A sum of squares for eight Pauli strings on four qubits

Each site has a spin ½ with Pauli matrices X, Y, Z, and a string is a product of these. Enclose the lowest eigenvalue E₀ of
  (a) H = −Z₂ − Y₁Z₃ − 2Y₁Z₄ − 2Z₂Y₃ − X₂Y₄ − 2Y₂Y₄ − 2X₃X₄ + 2Y₃Z₄
  (b) H = −Z₂ − Y₁Z₃ + Y₁Z₄ + Z₂Y₃ − X₂Y₄ + Y₂Y₄ + X₃X₄ − Y₃Z₄

Bounds are rounded outwards (lower ones down, upper ones up). Unless stated otherwise, percentages come from the rounded numbers as printed.

(a) Giving each term its own lowest eigenvalue, E₀ ≥ −13. The aim is to write the energy as a constant plus squares A†A, whose means cannot be negative. In A†A, two strings with real coefficients leave a cross term only if they commute, and a relative factor i reverses that. Take
  A₁ = 9 − 2Y₁Z₃ − 4Y₁Z₄ − 4Z₂Y₃ − X₂Y₄ − 2Y₂Y₄ − 4X₃X₄
    A₁² = 138 − 36Y₁Z₃ − 72Y₁Z₄ − 72Z₂Y₃ − 18X₂Y₄ − 36Y₂Y₄ − 72X₃X₄ + 16Z₃Z₄ + 4Y₁X₂Z₃Y₄ + 8Y₁Y₂Z₃Y₄ + 32Y₁Z₂Y₃Z₄
  A₂ = 1 − 4iY₁Z₂X₃ − 2iX₂Y₃Y₄ + iY₂Y₃Y₄ − 4Z₃Z₄
    A₂†A₂ = 38 − 8Z₃Z₄ − 16Y₁Y₂Z₃Y₄ − 8Y₁X₂Z₃Y₄ − 32Y₁Z₂Y₃Z₄
  A₃ = 6Z₄ + 4Y₃ + iX₂X₄ + 2iY₂X₄ − iX₃Z₄ − 2Z₂Z₄
    A₃†A₃ = 62 + 48Y₃Z₄ − 12X₂Y₄ − 24Y₂Y₄ − 24Z₂ − 8Z₃Z₄ − 16Z₂Y₃Z₄
Let W = 2A₁² + A₂†A₂ + 3A₃†A₃, and compare it with the energy term by term:
operator | coefficient in W | in 72H
Z₂ | 3·(−24) = −72 | −72
Y₁Z₃ | 2·(−36) = −72 | −72
Y₁Z₄ | 2·(−72) = −144 | −144
Z₂Y₃ | 2·(−72) = −144 | −144
X₂Y₄ | 2·(−18) + 3·(−12) = −72 | −72
Y₂Y₄ | 2·(−36) + 3·(−24) = −144 | −144
X₃X₄ | 2·(−72) = −144 | −144
Y₃Z₄ | 3·48 = 144 | 144
Z₃Z₄ | 2·16 − 8 + 3·(−8) = 0 | 0
Y₁X₂Z₃Y₄ | 2·4 − 8 = 0 | 0
Y₁Y₂Z₃Y₄ | 2·8 − 16 = 0 | 0
Y₁Z₂Y₃Z₄ | 2·32 − 32 = 32 | 0
Z₂Y₃Z₄ | 3·(−16) = −48 | 0
1 | 2·138 + 38 + 3·62 = 500 | 0
So 72H = W − 500 − 32Y₁Z₂Y₃Z₄ + 48Z₂Y₃Z₄. As ⟨W⟩ ≥ 0 and no string's mean exceeds 1 in size, E₀ ≥ (−500 − 32 − 48)/72 = −145/18 ≥ −8.0556.

For an upper bound, take these blocks side by side (unnormalized, with Z = 1 on ↑):
  |↑⟩ − i|↓⟩ on site 1, with ⟨Y₁⟩ = −1
  |↑↑↑⟩ − 4i|↑↑↓⟩ − i|↑↓↑⟩ + 5|↑↓↓⟩ + |↓↓↑⟩ on sites 2, 3 and 4, with ⟨Z₂⟩ = 21/22, ⟨Z₃⟩ = −5/22, ⟨Z₄⟩ = −19/22, ⟨X₂Y₄⟩ = 0, ⟨Y₂Y₄⟩ = 5/22, ⟨Z₂Y₃⟩ = 19/22, ⟨X₃X₄⟩ = 9/22, ⟨Y₃Z₄⟩ = −21/22
A term's mean is the product of its parts' means in the blocks. This gives ⟨H⟩ = −21/22 − (−1)·(−5/22) − 2·(−1)·(−19/22) − 2·(19/22) − 2·(5/22) − 2·(9/22) + 2·(−21/22) = −86/11 ≤ −7.8181.

Hence −8.0556 ≤ E₀ ≤ −7.8181, a gap of 3.0% of the trial energy's depth below the spectrum's mean (at 0). Numerically (uncertified) E₀ ≈ −7.9304, so the lower bound has 53% of the slack. Of the unrounded lower bound's slack in the ground state, in shares rounded to add up, the squares in turn hold 28%, 27%, 9%, and the leftover terms 36%.

(b) Term by term, E₀ ≥ −8. Take
  A₁ = 4 + 3Y₁Z₄ − X₂Y₄ + Y₂Y₄ + 2X₃X₄ − iY₁X₃ + 2iY₁Z₂X₃ + iY₁X₃Z₄
    A₁†A₁ = 37 + 24Y₁Z₄ − 8X₂Y₄ + 8Y₂Y₄ + 16X₃X₄ − 4Z₂ − 4Y₁X₂X₃Y₄ − 4Y₁Y₂X₃Y₄ + 2Y₁X₂X₃X₄ − 2Y₁Y₂X₃X₄ + 4Y₁Y₄ − 2Z₄ + 4Z₂Z₄
  A₂ = 6 + (−5 − 5i)X₂Y₄ + (5 − 5i)Y₂Y₄ − iY₁X₃Z₄ + 2Z₂Z₄
    A₂†A₂ = 141 − 60X₂Y₄ + 60Y₂Y₄ + 24Z₂Z₄ − 100Z₂ − 10Y₁X₂X₃X₄ − 20Y₂X₄ + 10Y₁Y₂X₃X₄ − 20X₂X₄
  A₃ = 12 − 5Y₁Z₃ + 5Z₂Y₃ − 5Y₃Z₄ − 2iZ₂Z₃X₄ − 2iY₁Y₃X₄ − 2iX₂Y₃Y₄ − 2iY₂Y₃Y₄
    A₃†A₃ = 235 − 120Y₁Z₃ + 120Z₂Y₃ − 120Y₃Z₄ + 40X₃X₄ + 20Y₁X₂X₃Y₄ + 20Y₁Y₂X₃Y₄ − 50Z₂Z₄ + 20Y₂Y₄ − 20X₂Y₄ − 20Y₁Y₄ + 20X₂X₄ + 20Y₂X₄
Let W = 5A₁†A₁ + A₂†A₂ + A₃†A₃:
operator | in W | in 120H
Z₂ | 5·(−4) − 100 = −120 | −120
Y₁Z₃ | −120 | −120
Y₁Z₄ | 5·24 = 120 | 120
Z₂Y₃ | 120 | 120
X₂Y₄ | 5·(−8) − 60 − 20 = −120 | −120
Y₂Y₄ | 5·8 + 60 + 20 = 120 | 120
X₃X₄ | 5·16 + 40 = 120 | 120
Y₃Z₄ | −120 | −120
Y₁X₂X₃Y₄ | 5·(−4) + 20 = 0 | 0
Y₁Y₂X₃Y₄ | 5·(−4) + 20 = 0 | 0
Y₁X₂X₃X₄ | 5·2 − 10 = 0 | 0
Y₁Y₂X₃X₄ | 5·(−2) + 10 = 0 | 0
Y₁Y₄ | 5·4 − 20 = 0 | 0
Z₄ | 5·(−2) = −10 | 0
Z₂Z₄ | 5·4 + 24 − 50 = −6 | 0
Y₂X₄ | −20 + 20 = 0 | 0
X₂X₄ | −20 + 20 = 0 | 0
1 | 5·37 + 141 + 235 = 561 | 0
So 120H = W − 561 + 10Z₄ + 6Z₂Z₄. Thus E₀ ≥ (−561 − 10 − 6)/120 = −577/120 ≥ −4.8084.

For an upper bound, take these blocks side by side:
  |↑⟩ + i|↓⟩ on site 1, with ⟨Y₁⟩ = 1
  i|↑↑↑⟩ + 5|↑↑↓⟩ − |↑↓↑⟩ − 3i|↑↓↓⟩ + (−1 − i)|↓↑↑⟩ on sites 2, 3 and 4, with ⟨Z₂⟩ = 17/19, ⟨Z₃⟩ = 9/19, ⟨Z₄⟩ = −15/19, ⟨X₂Y₄⟩ = 5/19, ⟨Y₂Y₄⟩ = −5/19, ⟨Z₂Y₃⟩ = −14/19, ⟨X₃X₄⟩ = −8/19, ⟨Y₃Z₄⟩ = 16/19
This gives ⟨H⟩ = −17/19 − 9/19 − 15/19 − 14/19 − 5/19 − 5/19 − 8/19 − 16/19 = −89/19 ≤ −4.6842.

Hence −4.8084 ≤ E₀ ≤ −4.6842, a gap of 2.7% of the trial energy's depth below the spectrum's mean (at 0). Numerically E₀ ≈ −4.7135, so the lower bound has 76% of the slack. The squares hold 13%, 33%, 35%, and the leftover terms 19%.